Five spins coupled to two boson modes

X and Z are Pauli matrices, a string is a product of them, and a₁ and a₂ annihilate bosons. Enclose the lowest eigenvalue E₀ of
  (a) H = −2Z₁Z₃ − 4X₁ − 2X₂ − 2X₃ − 4X₄ − 3X₅ + a₁†a₁ + (a₁ + a₁†)(2Z₁ + Z₂ + 2Z₃ + 2Z₄) + 4a₂†a₂ + (a₂ + a₂†)(Z₁ + Z₅)
  (b) H = Z₁Z₃ − 2X₁ − X₂ − 2X₃ − X₄ − 2X₅ + a₁†a₁ + (a₁ + a₁†)(Z₁ + 2Z₂ + 2Z₃ + 2Z₄) + a₂†a₂ + (a₂ + a₂†)(2Z₁ + 2Z₅)
  (c) H = −Z₁Z₃ − 4X₁ − 4X₂ − 3X₃ − 2X₄ − X₅ + 4a₁†a₁ + (a₁ + a₁†)(Z₁ + Z₂ + Z₃ + Z₄) + a₂†a₂ + (a₂ + a₂†)(Z₁ + Z₅)

Bounds are rounded outwards (lower ones down, upper ones up). Percentages come from the rounded numbers as printed.

(a) A mode of frequency ω that couples to a spin operator Q has ωa†a + (a + a†)Q = ω(a + Q/ω)†(a + Q/ω) − Q²/ω. The first term is nonnegative, and is dropped. Here Q²/ω is
  (2Z₁ + Z₂ + 2Z₃ + 2Z₄)²/1 = 13 + 4Z₁Z₂ + 8Z₁Z₃ + 8Z₁Z₄ + 4Z₂Z₃ + 4Z₂Z₄ + 8Z₃Z₄, for a₁
  (Z₁ + Z₅)²/4 = 1/2 + (1/2)Z₁Z₅, for a₂
so H ≥ −27/2 + K, with K = −10Z₁Z₃ − 4X₁ − 2X₂ − 2X₃ − 4X₄ − 3X₅ − 4Z₁Z₂ − 8Z₁Z₄ − 4Z₂Z₃ − 4Z₂Z₄ − 8Z₃Z₄ − (1/2)Z₁Z₅. On any set of mutually anticommuting strings P, Σ⟨P⟩² ≤ 1, because the operator Σ⟨P⟩P has the mean Σ⟨P⟩² and squares to that same number. These inequalities can be added with weights. The weighted sets
  3 × {X₁, Z₁Z₂}
  6 × {Z₁Z₃, X₁}
  1 × {Z₁Z₃, X₃}
  3 × {X₂, Z₂Z₃}
  6 × {X₄, Z₁Z₄}
  2 × {X₂, Z₂Z₄}
  1 × {X₄, Z₂Z₄}
  4 × {X₃, Z₃Z₄}
  2 × {X₄, Z₃Z₄}
  2 × {X₅, Z₁Z₅}
add up to 7⟨Z₁Z₃⟩² + 9⟨X₁⟩² + 5⟨X₂⟩² + 5⟨X₃⟩² + 9⟨X₄⟩² + 2⟨X₅⟩² + 3⟨Z₁Z₂⟩² + 6⟨Z₁Z₄⟩² + 3⟨Z₂Z₃⟩² + 3⟨Z₂Z₄⟩² + 6⟨Z₃Z₄⟩² + 2⟨Z₁Z₅⟩² ≤ 30. By Cauchy–Schwarz, with each squared coupling divided by its coefficient in that sum,
  ⟨K⟩² ≤ 30·(100/7 + 16/9 + 4/5 + 4/5 + 16/9 + 9/2 + 16/3 + 64/6 + 16/3 + 16/3 + 64/6 + (1/4)/2) = 154727/84,
so E₀ ≥ −56.4184.

For an upper bound, give the spins (⟨Z⟩, ⟨X⟩) = (−1, 0), (−0.96, 0.28), (−1, 0), (−0.96, 0.28), (−0.28, 0.96), so that ⟨Q⟩ is −6.88 for a₁ and −1.28 for a₂. A coherent state with a = −⟨Q⟩/ω adds −⟨Q⟩²/ω, and ⟨H⟩ = −2·(−1)·(−1) − 2·0.28 − 4·0.28 − 3·0.96 − 47.3344 − 0.25·1.6384 = −54.304.

Hence −56.4184 ≤ E₀ ≤ −54.304, a gap of 3.9% of the trial energy's depth below the mean over all spin states with no bosons (at 0).

(b) Here Q²/ω is
  (Z₁ + 2Z₂ + 2Z₃ + 2Z₄)²/1 = 13 + 4Z₁Z₂ + 4Z₁Z₃ + 4Z₁Z₄ + 8Z₂Z₃ + 8Z₂Z₄ + 8Z₃Z₄, for a₁
  (2Z₁ + 2Z₅)²/1 = 8 + 8Z₁Z₅, for a₂
so H ≥ −21 + K, with K = −3Z₁Z₃ − 2X₁ − X₂ − 2X₃ − X₄ − 2X₅ − 4Z₁Z₂ − 4Z₁Z₄ − 8Z₂Z₃ − 8Z₂Z₄ − 8Z₃Z₄ − 8Z₁Z₅. The weighted sets
  4 × {X₁, Z₁Z₂}
  3 × {Z₁Z₃, X₁}
  4 × {X₂, Z₂Z₃}
  4 × {X₃, Z₂Z₃}
  4 × {X₁, Z₁Z₄}
  2 × {X₂, Z₂Z₄}
  6 × {X₄, Z₂Z₄}
  8 × {X₃, Z₃Z₄}
  8 × {X₅, Z₁Z₅}
add up to 3⟨Z₁Z₃⟩² + 11⟨X₁⟩² + 6⟨X₂⟩² + 12⟨X₃⟩² + 6⟨X₄⟩² + 8⟨X₅⟩² + 4⟨Z₁Z₂⟩² + 4⟨Z₁Z₄⟩² + 8⟨Z₂Z₃⟩² + 8⟨Z₂Z₄⟩² + 8⟨Z₃Z₄⟩² + 8⟨Z₁Z₅⟩² ≤ 43. By Cauchy–Schwarz,
  ⟨K⟩² ≤ 43·(9/3 + 4/11 + 1/6 + 4/12 + 1/6 + 4/8 + 16/4 + 16/4 + 64/8 + 64/8 + 64/8 + 64/8) = 126377/66,
so E₀ ≥ −64.7585.

For an upper bound, give the spins (⟨Z⟩, ⟨X⟩) = (1, 0), (1, 0), (1, 0), (1, 0), (1, 0), so that ⟨Q⟩ is 7 for a₁ and 4 for a₂. Then ⟨H⟩ = 1 − 49 − 16 = −64.

Hence −64.7585 ≤ E₀ ≤ −64, a gap of 1.2% of the trial energy's depth below the mean over all spin states with no bosons (at 0).

(c) Here Q²/ω is
  (Z₁ + Z₂ + Z₃ + Z₄)²/4 = 1 + (1/2)Z₁Z₂ + (1/2)Z₁Z₃ + (1/2)Z₁Z₄ + (1/2)Z₂Z₃ + (1/2)Z₂Z₄ + (1/2)Z₃Z₄, for a₁
  (Z₁ + Z₅)²/1 = 2 + 2Z₁Z₅, for a₂
so H ≥ −3 + K, with K = −(3/2)Z₁Z₃ − 4X₁ − 4X₂ − 3X₃ − 2X₄ − X₅ − (1/2)Z₁Z₂ − (1/2)Z₁Z₄ − (1/2)Z₂Z₃ − (1/2)Z₂Z₄ − (1/2)Z₃Z₄ − 2Z₁Z₅. The weighted sets
  4 × {X₂, Z₁Z₂}
  2 × {Z₁Z₃, X₁}
  8 × {Z₁Z₃, X₃}
  4 × {X₂, Z₂Z₃}
  3 × {X₄, Z₁Z₄}
  4 × {X₂, Z₂Z₄}
  1 × {X₃, Z₃Z₄}
  3 × {X₄, Z₃Z₄}
  10 × {X₁, Z₁Z₅}
  3 × {X₅, Z₁Z₅}
add up to 10⟨Z₁Z₃⟩² + 12⟨X₁⟩² + 12⟨X₂⟩² + 9⟨X₃⟩² + 6⟨X₄⟩² + 3⟨X₅⟩² + 4⟨Z₁Z₂⟩² + 3⟨Z₁Z₄⟩² + 4⟨Z₂Z₃⟩² + 4⟨Z₂Z₄⟩² + 4⟨Z₃Z₄⟩² + 13⟨Z₁Z₅⟩² ≤ 42. By Cauchy–Schwarz,
  ⟨K⟩² ≤ 42·((9/4)/10 + 16/12 + 16/12 + 9/9 + 4/6 + 1/3 + (1/4)/4 + (1/4)/3 + (1/4)/4 + (1/4)/4 + (1/4)/4 + 4/13) = 60417/260,
so E₀ ≥ −18.2438.

For an upper bound, give the spins (⟨Z⟩, ⟨X⟩) = (−0.8, 0.6), (−0.28, 0.96), (−0.6, 0.8), (−0.6, 0.8), (−0.96, 0.28), so that ⟨Q⟩ is −2.28 for a₁ and −1.76 for a₂. Then ⟨H⟩ = −(−0.8)·(−0.6) − 4·0.6 − 4·0.96 − 3·0.8 − 2·0.8 − 0.28 − 0.25·5.1984 − 3.0976 = −15.3972.

Hence −18.2438 ≤ E₀ ≤ −15.3972, a gap of 18% of the trial energy's depth below the mean over all spin states with no bosons (at 0).